Cutting an acyclic C₁₄H₁₆ non-Kekulé diradical into fragments: lower bounds in the Hubbard model

The molecule is C₁₄H₁₆, with the SMILES [CH2]C=C(C=C)C(=C)C=CC=CC([CH2])=C. Its 14 carbons, numbered in that order, have one π orbital each, and the 13 bonds are 1–2–3–4–5, 6–7, 8–9–10–11–12–13, 3–6, 6–8 and 12–14. The Hamiltonian is H = −t Σ hᵢⱼ + U Σ nᵢ↑nᵢ↓, where hᵢⱼ = Σσ (c†ᵢσ cⱼσ + h.c.) hops along a bond. Here t = 1 and U = 4, so energies are in units of t.

We bound E₀, the lowest energy of this finite lattice model with 14 π electrons, using interacting pieces of at most six atoms.

Bounds are rounded outwards (lower ones down, upper ones up, after a tiny safety margin that can shift even round values). Gaps and percentages come from the printed numbers.

From above, the best determinant found, which breaks spin symmetry with |n↑ − n↓| up to 0.89, gives −6.039 and a matrix-product state of bond dimension 200 gives E₀ ≤ −7.373, with a hopping energy of −12.4. For a lower bound, put xᵢ = nᵢ − 1 and qᵢ = xᵢ²/2. Since Σxᵢ = 0, the on-site terms equal 4Σqᵢ. If H is cut into pieces, E₀ is at least the sum of their lowest eigenvalues, each taken over all electron numbers N and spins S (Anderson's bound).

Start with the stars (an atom and its neighbours). A piece that lies inside a larger one is dropped. Each term is shared equally among those of the nine pieces that contain it. Like pieces share a row.

piece | how many | N, S | energy ≥
−h₁₂ − (1/2)h₂₃ + 4q₁ + 2q₂ + q₃ | 2 | 3, 1/2 | −1.161854
−(1/2)(h₂₃ + h₃₄ + h₃₆) + 2(q₂ + q₄) + q₃ + (4/3)q₆ | 1 | 4, 1 | −0.996420
−(1/2)(h₃₆ + h₆₈) − h₆₇ + q₃ + (4/3)(q₆ + q₈) + 4q₇ | 1 | 4, 1 | −1.425358
−(1/2)(h₆₈ + h₈₉) + (4/3)(q₆ + q₈ + q₉) | 3 | 3, 1/2 | −0.793105
−(1/2)(h₁₀,₁₁ + h₁₁,₁₂) + (4/3)(q₁₀ + q₁₁) + 2q₁₂ | 1 | 3, 1/2 | −0.743270
−(1/2)h₁₁,₁₂ − (h₁₂,₁₃ + h₁₂,₁₄) + (4/3)q₁₁ + 2q₁₂ + 4(q₁₃ + q₁₄) | 1 | 4, 1 | −1.616926

So E₀ ≥ −2×1.161854 − 0.996420 − 1.425358 − 3×0.793105 − 0.743270 − 1.616926 = −9.484997. The pieces' ground states disagree: ⟨h₆₈⟩ is 0.76 in {3, 6, 7, 8} but 1.22 in {6, 8, 9} (the symmetry-averaged trial state has 0.72), and ⟨q₃⟩ is 0.045 in {1, 2, 3} but 0.160 in {2, 3, 4, 6} (the trial state has 0.112). Moving a little of a term to the piece where it contributes the higher energy raises the sum.

The next table tunes the shares, then adds a free-electron piece that spans the whole graph (its minimum is −Σ|one-electron levels|), and then lets overlapping pieces trade terms Sᵢ·Sⱼ, xᵢxⱼ and longer hops that cancel in the sum.

pieces | how many | atoms in each | equal | tuned | free piece | trades | gap/hopping energy | seconds
bonds | 13 | 2 | −15.695 | −15.530 | −12.636 | −12.636 | 42% | 2.2
stars | 9 | 3–4 | −9.485 | −8.327 | −8.327 | −8.277 | 7.3% | 3.1
connected triples | 15 | 3 | −10.529 | −9.406 | −9.399 | −9.296 | 16% | 3.6
connected sets of four | 18 | 4 | −10.473 | −8.187 | −8.187 | −8.011 | 5.1% | 12
bonds with all their neighbours | 8 | 4–6 | −9.578 | −7.947 | −7.947 | −7.826 | 3.7% | 17

For the bonds with all their neighbours, the three steps remove 74%, 0% and 5% of the equal shares' gap.

Here is a whole certificate on the bonds with all their neighbours, with the shares from the column “tuned” rounded. One piece is left with no terms. Copies are images under the symmetries of H. A piece's slack is its mean in the symmetry-averaged trial state less its bound.

piece | copies | N, S | energy ≥ | slack
−h₁₂ − 0.8h₂₃ − 0.18h₃₄ − 0.19h₃₆ + 4q₁ + 3.84q₂ + 1.91q₃ + 0.16q₄ − 0.06q₆ | 2 | 5, 1/2 | −1.359 | 0.094
−0.02(h₂₃ + h₃₄) − 0.09(h₃₆ + h₆₇) − 0.05h₆₈ + 0.27q₃ + 0.35(q₆ + q₇) + 0.02q₈ | 1 | tie, 5 to 7 electrons | −0.156 | 0.017
−0.53h₃₆ − 0.91h₆₇ − 0.95h₆₈ − 0.46h₈₉ − 0.09q₃ + 3.77q₆ + 3.65q₇ + 3.55q₈ + 0.33q₉ | 1 | 5, 1/2 | −1.713 | 0.141
0.01(q₈ + q₉) | 1 | 2, 0 or 2, 1 | −0.001 | 0.003
−0.54h₈₉ − h₉,₁₀ − 0.63h₁₀,₁₁ + 0.42q₈ + 3.66q₉ + 4.38q₁₀ + 0.65q₁₁ | 1 | 4, 0 | −1.438 | 0.179
−0.37h₁₀,₁₁ − (h₁₁,₁₂ + h₁₂,₁₃ + h₁₂,₁₄) − 0.38q₁₀ + 3.35q₁₁ + 4(q₁₂ + q₁₃ + q₁₄) | 1 | 4, 1 or 6, 1 | −1.931 | 0.056

So E₀ ≥ −2×1.359 − 0.156 − 1.713 − 0.001 − 1.438 − 1.931 = −7.957. The slacks of all copies add up to 0.584, which is this certificate's gap, and 32% of that lies in the piece on {1, 2, 3, 4, 6} and its image. The best entry in the table of all the cuts gives −7.826 ≤ E₀ ≤ −7.373.